Masses 1, 2 and 5 with charges 3, 1 and 2 in a 3D trap, at coupling 0.2

In the 3D continuum (ħ = 1), with no exchange symmetry imposed,
H = p₁²/2 + p₂²/4 + p₃²/10 + 3r₁²/2 + r₂²/2 + r₃² + 0.6/r₁₂ + 1.2/r₁₃ + 0.4/r₂₃.
Bound the lowest energy E.

Final and intermediate bounds are rounded outwards (lower ones down, upper ones up), with their coefficients rounded in the safe direction. Gaps come from the printed bounds.

1. No repulsion. Dropping the positive repulsion leaves independent oscillators, so E ≥ (3/2)(√3 + √2/2 + √10/5) ≥ 4.607.

2. Tangents. By convexity in r², g/r ≥ 3g/(2d) − gr²/(2d³):
d = 1.5: 0.6/r₁₂ ≥ 0.6 − 0.178r₁₂²/2
d = 1.3: 1.2/r₁₃ ≥ 1.3846 − 0.547r₁₃²/2
d = 1.4: 0.4/r₂₃ ≥ 0.4285 − 0.146r₂₃²/2
The potential is then at least 2.4131 + Σ Kᵢⱼrᵢ·rⱼ/2, with K = [2.275, 0.178, 0.547; 0.178, 0.676, 0.146; 0.547, 0.146, 1.307].

3. A sum of squares. For symmetric B and the mass matrix M, Σ ‖(∇ⱼ + (Br)ⱼ)ψ‖²/(2mⱼ) ≥ 0 says that the kinetic energy plus r·BM⁻¹Br/2 is at least (3/2)Σ Bᵢᵢ/mᵢ. B = [1.49, 0.08, 0.27; 0.08, 1.13, 0.12; 0.27, 0.12, 2.45] leaves
K − BM⁻¹B = [0.03712, 0.00712, 0.0076; 0.00712, 0.02827, −0.0022; 0.0076, −0.0022, 0.0264],
which is diagonally dominant, hence nonnegative. Dropping it, E ≥ 2.4131 + (3/2)(1.49 + 1.13/2 + 2.45/5) ≥ 6.230.

4. A Gaussian trial state. In exp(−r·Cr/20), ⟨pᵢ²⟩ = 0.15Cᵢᵢ, and each Cartesian component has the covariance 5C⁻¹. A component of rᵢⱼ has the variance σ² = 5(C⁻¹ᵢᵢ + C⁻¹ⱼⱼ − 2C⁻¹ᵢⱼ), and ⟨1/rᵢⱼ⟩ = √(2/π)/σ. Take C = [15, 1, 3; 1, 11, 1; 3, 1, 24], whose leading minors are 15, 164, 3828, with C⁻¹ = [263, −21, −32; −21, 351, −12; −32, −12, 164]/3828.
Kinetic energy: 0.075(15 + 11/2 + 24/5) = 1.8975
Trap: (15/2)(3·263 + 351 + 2·164)/3828 ≤ 2.8762
Repulsion: √(1531.2/π)·(0.6/√656 + 1.2/√491 + 0.4/√539) ≤ 2.0932
So E ≤ 1.8975 + 2.8762 + 2.0932 ≤ 6.867.

Result: 6.230 ≤ E ≤ 6.867. The gap is 28.2% of the trial energy's rise above step 1, 2.26.

Second case. With no exchange symmetry imposed,
H = p₁²/2 + p₂²/4 + p₃²/10 + 3r₁²/2 + r₂²/2 + r₃² + 1.5/r₁₂ + 3/r₁₃ + 1/r₂₃.

1. No repulsion. As in the last case.

2. Tangents. By convexity in r², g/r ≥ 3g/(2d) − gr²/(2d³):
d = 1.7: 1.5/r₁₂ ≥ 1.3235 − 0.306r₁₂²/2
d = 1.6: 3/r₁₃ ≥ 2.8125 − 0.733r₁₃²/2
d = 1.6: 1/r₂₃ ≥ 0.9375 − 0.245r₂₃²/2
The potential is then at least 5.0735 + Σ Kᵢⱼrᵢ·rⱼ/2, with K = [1.961, 0.306, 0.733; 0.306, 0.449, 0.245; 0.733, 0.245, 1.022].

3. A sum of squares. B = [1.38, 0.16, 0.4; 0.16, 0.9, 0.21; 0.4, 0.21, 2.04] leaves
K − BM⁻¹B = [0.0118, −0.0036, 0.001; −0.0036, 0.00958, 0.00082; 0.001, 0.00082, 0.00763],
which is diagonally dominant, hence nonnegative. Dropping it, E ≥ 5.0735 + (3/2)(1.38 + 0.9/2 + 2.04/5) ≥ 8.430.

4. A Gaussian trial state. Take C = [13, 2, 5; 2, 9, 2; 5, 2, 18], whose leading minors are 13, 113, 1797, with C⁻¹ = [158, −26, −41; −26, 209, −16; −41, −16, 113]/1797.
Kinetic energy: 0.075(13 + 9/2 + 18/5) = 1.5825
Trap: (15/2)(3·158 + 209 + 2·113)/1797 ≤ 3.7939
Repulsion: √(718.8/π)·(1.5/√419 + 3/√353 + 1/√354) ≤ 4.3277
So E ≤ 1.5825 + 3.7939 + 4.3277 ≤ 9.705.

Result: 8.430 ≤ E ≤ 9.705. The gap is 25.0% of the trial energy's rise above step 1, 5.098.

Third case. With no exchange symmetry imposed,
H = p₁²/2 + p₂²/4 + p₃²/10 + 3r₁²/2 + r₂²/2 + r₃² + 3/r₁₂ + 6/r₁₃ + 2/r₂₃.

1. No repulsion. Dropping the positive repulsion leaves independent oscillators, so E ≥ (3/2)(√3 + √2/2 + √10/5) ≥ 4.60.

2. Tangents. By convexity in r², g/r ≥ 3g/(2d) − gr²/(2d³):
d = 2: 3/r₁₂ ≥ 2.25 − 0.375r₁₂²/2
d = 1.9: 6/r₁₃ ≥ 4.736 − 0.875r₁₃²/2
d = 2: 2/r₂₃ ≥ 1.5 − 0.25r₂₃²/2
The potential is then at least 8.486 + Σ Kᵢⱼrᵢ·rⱼ/2, with K = [1.75, 0.375, 0.875; 0.375, 0.375, 0.25; 0.875, 0.25, 0.875].

3. A sum of squares. B = [1.29, 0.21, 0.52; 0.21, 0.8, 0.19; 0.52, 0.19, 1.7] leaves
K − BM⁻¹B = [0.00977, 0.00034, 0.00745; 0.00034, 0.00368, 0.0002; 0.00745, 0.0002, 0.00855],
which is diagonally dominant, hence nonnegative. Dropping it, E ≥ 8.486 + (3/2)(1.29 + 0.8/2 + 1.7/5) ≥ 11.53.

4. A Gaussian trial state. Take C = [12, 2, 6; 2, 7, 2; 6, 2, 14], whose leading minors are 12, 80, 868, with C⁻¹ = [94, −16, −38; −16, 132, −12; −38, −12, 80]/868.
Kinetic energy: 0.075(12 + 7/2 + 14/5) ≤ 1.373
Trap: (15/2)(3·94 + 132 + 2·80)/868 ≤ 4.960
Repulsion: √(347.2/π)·(3/√258 + 6/√250 + 2/√236) ≤ 7.322
So E ≤ 1.373 + 4.960 + 7.322 ≤ 13.66.

Result: 11.53 ≤ E ≤ 13.66. The gap is 23.5% of the trial energy's rise above step 1, 9.06.